Resonant atoms and molecules on the body-centred cubic lattice at filling 2

Each site of the infinite body-centred cubic lattice holds any number of atoms a and molecules b, with n = n_a + 2n_b. A site has 8 neighbours.
H = −Σ_⟨ij⟩ K_ij + Σ u_i, with K_ij = a_i†a_j + ½b_i†b_j + h.c. and u = 30n(n − 1) − 30n_b − 15(b†a² + h.c.).
Bound e, the lowest energy per site at mean density ⟨n⟩ = 2.

Bounds and percentage ranges are rounded outwards (lower ends down, upper ends up), and the tail's coefficients down. Gaps and other percentages come from the printed numbers.

Anderson's bound writes H as a sum of overlapping cluster Hamiltonians h, each at least its lowest level. A chemical potential handles the density: replacing u by v = u − 24n shifts e by −48. Each h conserves N = Σ n, so small N can be diagonalized (levels at or near the minimum are rounded down, to certified floors). For the tail of large N, h is bounded by a sum of one-site floors, since ±K_ij ≤ n_i + n_j, and b†a² + h.c. ≤ 4n_b + ¼n_a(n_a − 1) gives u ≥ −(285/4)n + (105/4)n².
A bond has h = −K₁₂ + (1/8)(v₁ + v₂). For N = 0…7 the lowest levels are 0, −4, −6.633, −7.346, −7.3893, 1.462, 12.179, 26.279. For whole n the floor is 3.28125n² − 12.907n ≥ 10n − 39.19 on each end, so h ≥ 10N − 78.38, which is at least 1.62 from N = 8 on. So e ≥ 48 + 4 × (−7.3893) ≥ 18.442.

Trial states bound e from above. The best Gutzwiller product of one-site states that was found has n = 2. On-site energy 19.0192 and hopping 0 give e ≤ 19.020. Products of clusters of 2 sites, holding 1/8 of the bonds, give 19.011. Those of 3 sites, holding 1/6 of the bonds, give 19.009. A pair gas starts from n = 2 everywhere, each site in its lowest state, with energy 19.019. Exciting a bond to the normalized first-order correction to its two sites costs Δ = 98.70, with matrix element τ = 1.278. Let ψ be the square root of a distribution that excites disjoint bonds with weight y² each, y = 0.013. As ψ ≥ 0 and no off-diagonal element of H is positive, other hops can be dropped, and a bond that is excited with probability w adds at most w(Δ − 2τ/y). The monomer–dimer recursion gives w ≥ 0.0001685. With 4 bonds per site that adds at most −0.065, so e ≤ 18.954.

In the table, a cluster's bonds first have equal weights within a class, each with its share of its ends. Then each u, n and bond gets its own weight. The chemical potential is optimized for every entry. Sectors up to the listed N are certified one by one, on symmetric states, which hold the lowest level by Perron–Frobenius. Gaps from the reweighted bounds to 18.954 are relative to T = 0.133, the size of the retained hopping energy in the pair gas.
clusters | sites | N ≤ | states in the largest sector | e ≥ (equal) | e ≥ (reweighted) | gap | seconds
bonds | 2 | 18 | 195 | 18.443 | 18.443 | 384% | 0.1
pairs of adjacent bonds | 3 | 16 | 1879 | 18.638 | 18.703 | 189% | 0.9
4-rings | 4, 4 | 16 | 3936 | 18.738 | 18.738 | 162% | 1

For the 4-rings, leaving the weights of n, of u or of the bonds unoptimized gives 18.738, 18.738 or 18.738. With all weights free, also making equivalent sites agree on every P(n) up to n = 5 adds nothing visible. Thus 18.738 ≤ e ≤ 18.954, and the Gutzwiller bound is too high by 49% to 213% of T.

With the hopping scaled by s, using reweighted 4-rings (the Gutzwiller bound stays at 19.02):
s | e ≥
1/4 | 19.002
1/2 | 18.951
3/4 | 18.864
5/4 | 18.568
3/2 | 18.347
2 | 17.707
As e is concave in s, the true hopping energy at s = 1 is at least (18.347 − 18.954)/0.5 = −1.214 and at most (18.954 − 19.002)/0.75 = −0.064.